Delsarte–Yudin bounds for 85 particles on the sphere S³ with the Gaussian core exp(−10r²)

N = 85 classical particles lie on the unit sphere in ℝ⁴, and r is the chord between two. The energy E sums exp(−10r²) over all 3570 pairs, and E₀ is its minimum.

Bounds are rounded outwards (lower ones down, upper ones up). Gaps come from the printed bounds, and shares of the gap are rounded so that they add up.

With t = x·y = 1 − r²/2, a pair has f(t) = exp(20t − 20). The zonal polynomials of S³ are P₁ = t, P₂ = (4t² − 1)/3, P₃ = 2t³ − t, P₄ = (16t⁴ − 12t² + 1)/5, P₅ = (16t⁵ − 16t³ + 3t)/3, P₆ = (64t⁶ − 80t⁴ + 24t² − 1)/7, … By the addition theorem, each structure factor S_k = 1 + (2/85) Σ_pairs P_k(t) is a sum of squares. For h = Σ c_k P_k,
E = 3612.5 c₀ − 42.5 h(1) + Σ_pairs (f − h) + 42.5 Σ_(k≥1) c_k S_k,
so E₀ ≥ 3612.5 c₀ − 42.5 h(1) if h ≤ f and c₁, c₂, … ≥ 0.

Where should h touch f? The uniform moments are ⟨t^j⟩ = 0, 1/4, 0, 1/8, 0, 5/64, 0, 7/128, 0, … If S₁ to S_m vanished, a particle's 84 partners would have Σ t^j = 85⟨t^j⟩ − 1 = −1, 81/4, −1, 77/8, −1, 361/64, −1, 467/128, −1, … up to j = m. Rule m, the Gauss or Radau quadrature for these sums, puts w partners at each root t of a polynomial. As f's derivatives are nonnegative, its Hermite interpolant there is an h ≤ f. Each has c_k ≥ 0, and proves E₀ ≥ 42.5 Σ w f. The last column is the rule's own 1 + Σ w P_(m+1)(t), which no real configuration can make negative. All entries are calculated from the unrounded t and w.
m | polynomial | t (w) | f(t) | lower bound | S_(m+1)
1 | 84t + 1 | −0.012 (84) | 1.624×10⁻⁹ | 5×10⁻⁶ | −27
2 | (t + 1)(332t − 77) | −1 (16.63), 0.232 (67.37) | 4.2×10⁻¹⁸, 2.131×10⁻⁷ | 0.0006 | −30
3 | 320t² + 12t − 77 | −0.510 (41.41), 0.472 (42.59) | 7.716×10⁻¹⁴, 2.601×10⁻⁵ | 0.04 | −15
4 | (t + 1)(462t² − 130t − 77) | −1 (5.86), −0.291 (46.17), 0.573 (31.97) | 4.2×10⁻¹⁸, 6.102×10⁻¹², 0.0001936 | 0.26 | −16
5 | 142t³ + 12t² − 67t − 2 | −0.716 (20.34), −0.030 (41.28), 0.661 (22.37) | 1.2×10⁻¹⁵, 1.137×10⁻⁹, 0.001142 | 1.08 | −9.4
6 | (t + 1)(208t³ − 54t² − 78t + 9) | −1 (2.67), −0.556 (26.86), 0.111 (36.66), 0.705 (17.8) | 4.2×10⁻¹⁸, 3.080×10⁻¹⁴, 1.880×10⁻⁸, 0.002720 | 2.05 | −9.2
7 | 176t⁴ + 32t³ − 120t² − 12t + 9 | −0.819 (10.84), −0.346 (28.81), 0.244 (30.2), 0.739 (14.15) | 1.6×10⁻¹⁶, 2.049×10⁻¹², 2.729×10⁻⁷, 0.005405 | 3.25 | −5.2
8 | (t + 1)(240t⁴ − 32t³ − 144t² + 12t + 9) | −1 (1.36), −0.708 (15.48), −0.225 (28.3), 0.312 (26.32), 0.754 (12.55) | 4.2×10⁻¹⁸, 1.5×10⁻¹⁵, 2.298×10⁻¹¹, 1.068×10⁻⁶, 0.007265 | 3.875 | −3.4
9 | 160t⁵ + 80t⁴ − 128t³ − 48t² + 18t + 3 | −0.891 (5.31), −0.582 (17.2), −0.136 (25.97), 0.349 (23.68), 0.760 (11.85) | 3.8×10⁻¹⁷, 1.807×10⁻¹⁴, 1.351×10⁻¹⁰, 2.227×10⁻⁶, 0.008199 | 4.131 | 1.5
At m = 10, the rule has a root outside (−1, 1). Rule 9 has S₁₁ = 8.5, S₁₂ = 0.26, S₁₃ = −4.4, S₁₄ = 1.6, S₁₅ = 0.77.

For an explicit h of degree 5, round the nodes to −0.7, −0.7, 0, 0, 0.7, 0.7 (doubled where h is tangent). Calculated unrounded and shown to 5 decimals (or to one digit where that would give 0), f's divided differences are
order 0: 2×10⁻¹⁵, 2×10⁻¹⁵, 2×10⁻⁹, 2×10⁻⁹, 0.00248, 0.00248
order 1: 3×10⁻¹⁴, 3×10⁻⁹, 4×10⁻⁸, 0.00354, 0.04958
order 2: 4×10⁻⁹, 5×10⁻⁸, 0.00506, 0.06576
order 3: 7×10⁻⁸, 0.00361, 0.08672
order 4: 0.00258, 0.05936
order 5: 0.04056
h = 2×10⁻¹⁵ + (3×10⁻¹⁴)(t + 0.7) + (4×10⁻⁹)(t + 0.7)² + (7×10⁻⁸)(t + 0.7)²t + 0.00258(t + 0.7)²t² + 0.04056(t + 0.7)²t²(t − 0.7)
= 2×10⁻⁹ + (4×10⁻⁸)t − 0.01265t² − 0.01626t³ + 0.03097t⁴ + 0.04056t⁵
= 0.00071 + 0.00454 P₁ + 0.00794 P₂ + 0.01215 P₃ + 0.00968 P₄ + 0.0076 P₅.
Here f − h = (t + 0.7)²t²(t − 0.7)² f⁽⁶⁾(ξ)/720 ≥ 0, h(1) = 0.04262 and E₀ ≥ 0.7.

Rule 9 violates S₁₃ ≥ 0. Linear programs go further, with h ≤ f proved in interval arithmetic.
degree | k > 9 held at S_k ≈ 0 | nearest shells t (w) with w ≥ 0.01, uncertified | lower bound | next S_k ≤ −0.002 (k ≤ 28) | seconds
13 | 13 | −0.051 (18.87), 0.364 (22.1), 0.761 (11.67) | 4.187 | S₁₄ = −2.2 | 0.1
14 | 12, 13, 14 | 0.017 (13.83), 0.372 (21.08), 0.762 (11.6) | 4.203 | S₁₅ = −2.9 | 0.1
15 | 12, 13, 14, 15 | 0.152 (11.22), 0.394 (17.64), 0.763 (11.45) | 4.241 | S₁₆ = −0.56 | 0.1
16 | 12, 13, 14, 15, 16 | 0.172 (11.4), 0.399 (16.81), 0.763 (11.42) | 4.246 | S₂₀ = −0.78 | 0.1
28 | 12, 13, 14, 15, 16, 20, 24, 25 | 0.186 (11.12), 0.401 (16.39), 0.763 (11.41) | 4.248 | – | 0.2

The best of 1000 numerical descents has, numerically, 15 kinds of site, with t from −1 to 0.829. Its verified energy gives 4.248 ≤ E₀ ≤ 4.614. Relative to the upper bound, the gap is 100% at degree 1, 100% at 2, 99% at 3, 94% at 4, 77% at 5, 56% at 6, 30% at 7, 16% at 8, 10% at 9, 9.3% at 13, 8.9% at 14, 8.1% at 15, 8.0% at 16 and 7.9% at 28.

Of the remaining gap of 0.366, Σ (f − h) supplies 58.2% (all shares are uncertified, and from unrounded values). Here the trial's pairs are assigned to the relaxed optimum's nearest shell in t, for the first 7 of 10:
r | partners, relaxed | partners, trial | share of gap
0.688 | 11.4 | 12 | 52.8%
1.094 | 16.4 | 15.32 | 4.6%
1.276 | 11.1 | 12.14 | 0.1%
1.465 | 3.78 | 5.86 | under 0.1%
1.541 | 18.5 | 15.95 | under 0.1%
1.710 | 6.61 | 6.42 | under 0.1%
1.777 | 4.54 | 5.72 | under 0.1%
The S_k supply 41.8%, with 12.6% from those that the next table leaves out. Forbidding P_k at degree 28 adds the last column to the relative gap. A 0 means zero within the solvers' tolerance.
k | c_k | relaxed S_k | trial S_k | share of gap | loss
1 | 0.0133 | 0 | 2.9×10⁻⁵ | under 0.1% | 92%
2 | 0.0252 | 0 | 0.0096 | 2.8% | 92%
6 | 0.0280 | 0 | 0.014 | 4.7% | 65%
7 | 0.0177 | 0 | 0.0063 | 1.3% | 43%
8 | 0.00851 | 0 | 0.032 | 3.2% | 17%
9 | 0.00250 | 0 | 0.13 | 3.6% | 4.2%
10 | 0 | 3.2 | 4.2 | 0% | 0
11 | 0 | 5.2 | 2.7 | 0% | 0
12 | 0.000849 | 0 | 0.64 | 6.4% | 0.13%
13 | 0.00145 | 0 | 0.43 | 7.2% | 1.9%

No slack term can exceed the gap, so a ground state has every r ≥ 0.25 (by interval bounds on the last f − h; the trial's least is 0.585).